One electron in H₇⁶⁺, with neighbouring nuclei 0.5 bohr apart

Nuclei of charges 1, 1, 1, 1, 1, 1 and 1 are fixed with the last six 0.5 bohr from the first, along ±x, ±y and ±z. In atomic units and in the continuum, an electron has h = −∇²/2 − Σ Zₖ/rₖ. Bound its lowest level E.

Final and intermediate bounds are rounded outwards (lower ones down, upper ones up), with their coefficients and those of P rounded in the safe direction. Gaps come from the printed bounds.

1. The united atom. With kinetic shares 1/7, 1/7, 1/7, 1/7, 1/7, 1/7, 1/7, h is an average of atoms of charge 7, so E ≥ −7²/2 = −24.5.

2. One function on each nucleus. With K = (κ² − ∇²)/2, each 1/rₖ is K/κ on e^(−κrₖ) and at most K/(2κ) on its K-orthogonal complement (Coulomb Sturmians). In K's inner product their normalized overlap is S = (1 + κd)e^(−κd) at distance d. So h's nth level is at least −κ²/2 if Σ Zₖ + λₙ ≤ 2κ, where λₙ is the nth largest eigenvalue of SₖₗZₗ.
At κ = 4.62, S is at most 0.3286 (d = 0.5), 0.1627 (d = 0.5√2) and 0.0554 (d = 1), and λ₁ is at most the largest row sum with the weights 1, 0.62, 0.62, 0.62, 0.62, 0.62, 0.62:
nucleus 1: 1 + 3.72·0.3286 ≤ 2.223
nuclei 2, 3, 4, 5, 6 and 7: 1 + (0.3286 + 2.48·0.1627 + 0.62·0.0554)/0.62 ≤ 2.237
As 7 + 2.237 ≤ 2·4.62, E ≥ −4.62²/2 ≥ −10.673.

3. Sharing between pairs of nuclei. Take a charge 1/6 from each end of 1–2, 1–3, 1–4, 1–5, 1–6, 1–7 and a charge 5/6 from each end of 2–3, 4–5, 6–7, and share the kinetic energy in proportion to charge. That makes h an average of diatomics h′ with charges 7/2 and 7/2. Let R be a diatomic's length, and r₁ and r₂ the distances to its ends. Put ξ = (r₁ + r₂)/R, η = (r₂ − r₁)/R, x = η² and ψ = (ξ + c)^σ·e^(−pξ)P(x), with σ = 7R/(2p) − 1. Then h′ψ/ψ + 2p²/R² = (GP/P − f)/(2r₁r₂), where y = 1/(ξ + c),
f = σ[2pc + σ + 1 − 2(p(c² − 1) + cσ)y + (σ − 1)(c² − 1)y²] and GP = (1 − x)(p²P − 2P′ − 4xP″) + 4xP′.
By Barta's inequality, P > 0 and GP ≥ P·max f prove that h′ is at least −2p²/R². P comes from the power series, and a polynomial is nonnegative on [0, 1] if its coefficients' running sums are.
R = 0.5, p = 1.35: σ = 3.5/2.7 − 1 ≈ 0.29630, and c = 0.9 gives f ≤ 1.105 − 0.006y + 0.040y² ≤ 1.113 for 0 < y ≤ 1/1.9. P = 1 + 0.35x + 0.04x² has GP − 1.113P = 0.0095 + 0.045825x + 0.190505x² − 0.0729x³, with running sums 0.0095, 0.055325, 0.24583, 0.17293. So h′ ≥ −2·1.35²/0.5² ≥ −14.58.
R = 1, p = 2.28: σ = 7/4.56 − 1 ≈ 0.53509, and c = 0.89 gives f ≤ 2.994 − 0.002y + 0.052y² ≤ 3.008 for 0 < y ≤ 1/1.89. P = 1 + 1.095x + 0.314x² + 0.042x³ has GP − 3.008P = 0.0004 + 0.002088x + 0.0155376x² + 0.2236992x³ − 0.2183328x⁴, with running sums 0.0004, 0.002488, 0.0180256, 0.2417248, 0.023392. So h′ ≥ −2·2.28²/1² ≥ −10.397.
Hence E ≥ −(2/7)·14.58 − (5/7)·10.397 ≥ −11.593.

4. A trial state. Put (3 + 3s + s²)e^(−s) at nucleus 1, with s = 5r. Its kinetic energy is (3/22)·5², and its potential is 5·v(s), with v = 1/s − (1/s + 148/99 + 98s/99 + 4s²/11 + 2s³/27 + 2s⁴/297)e^(−2s).
Charge 1 at the centre: v = 50/99.
Charge 6 at distance 0.5: s = 2.5 and v ≥ 0.34567.
So E ≤ (3/22)·5² − 5·(50/99 + 6·0.34567) ≤ −9.486.

Result: −10.673 ≤ E ≤ −9.486. Relative to the trial state's total binding, 9.486, the gaps are 158% (united atom), 12.5% (Sturmians) and 22.2% (pairs of nuclei). A Gaussian basis gives −9.539 (uncertified), 1.134 above the lower bound and 0.053 below the upper. The nuclei repel by 6/0.5 + 12/(0.5√2) + 3 ≥ 31.970, so the total is at least 21.297, above the −1/2 of separated nuclei.

Second case. Nuclei of charges 1, 1, 1, 1, 1, 1 and 1 are fixed with the last six 0.8 bohr from the first, along ±x, ±y and ±z.

1. The united atom. As in the last case.

2. One function on each nucleus.
At κ = 4.24, S is at most 0.1478 (d = 0.8), 0.0479 (d = 0.8√2) and 0.0089 (d = 1.6), and λ₁ is at most the largest row sum with the weights 1, 0.54, 0.54, 0.54, 0.54, 0.54, 0.54:
nucleus 1: 1 + 3.24·0.1478 ≤ 1.479
nuclei 2, 3, 4, 5, 6 and 7: 1 + (0.1478 + 2.16·0.0479 + 0.54·0.0089)/0.54 ≤ 1.475
As 7 + 1.479 ≤ 2·4.24, E ≥ −4.24²/2 ≥ −8.989.

3. Sharing between pairs of nuclei. Take a charge 1/6 from each end of 1–2, 1–3, 1–4, 1–5, 1–6, 1–7 and a charge 5/6 from each end of 2–3, 4–5, 6–7, and share the kinetic energy in proportion to charge. That makes h an average of diatomics h′ with charges 7/2 and 7/2.
R = 0.8, p = 1.93: σ = 5.6/3.86 − 1 ≈ 0.45078, and c = 0.9 gives f ≤ 2.220 − 0.035y + 0.048y² ≤ 2.22 for 0 < y ≤ 1/1.9. P = 1 + 0.752x + 0.159x² has GP − 2.22P = 0.0009 + 0.0107848x + 0.6181543x² − 0.5922591x³, with running sums 0.0009, 0.0116848, 0.6298391, 0.03758. So h′ ≥ −2·1.93²/0.8² ≥ −11.641.
R = 1.6, p = 3.31: σ = 11.2/6.62 − 1 ≈ 0.69184, and c = 0.9 gives f ≤ 5.293 + 0.009y + 0.041y² ≤ 5.310 for 0 < y ≤ 1/1.9. P = 1 + 2.82x + 1.82x² + 0.52x³ + 0.09x⁴ has GP − 5.310P = 0.0061 + 0.045902x + 0.1797x² − 0.20413x³ + 1.290977x⁴ − 0.986049x⁵, with running sums 0.0061, 0.052002, 0.231702, 0.027572, 1.318549, 0.3325. So h′ ≥ −2·3.31²/1.6² ≥ −8.560.
Hence E ≥ −(2/7)·11.641 − (5/7)·8.560 ≥ −9.441.

4. A trial state. Put (3 + 3s + s²)e^(−s) at nucleus 1, with s = 3.8r. Its kinetic energy is (3/22)·3.8², and its potential is 3.8·v(s), with v = 1/s − (1/s + 148/99 + 98s/99 + 4s²/11 + 2s³/27 + 2s⁴/297)e^(−2s).
Charge 1 at the centre: v = 50/99.
Charge 6 at distance 0.8: s = 3.04 and v ≥ 0.30412.
So E ≤ (3/22)·3.8² − 3.8·(50/99 + 6·0.30412) ≤ −6.884.

Result: −8.989 ≤ E ≤ −6.884. Relative to the trial state's total binding, 6.884, the gaps are 256% (united atom), 30.6% (Sturmians) and 37.1% (pairs of nuclei). The nuclei repel by 6/0.8 + 12/(0.8√2) + 3/1.6 ≥ 19.981, so the total is at least 10.992, above the −1/2 of separated nuclei.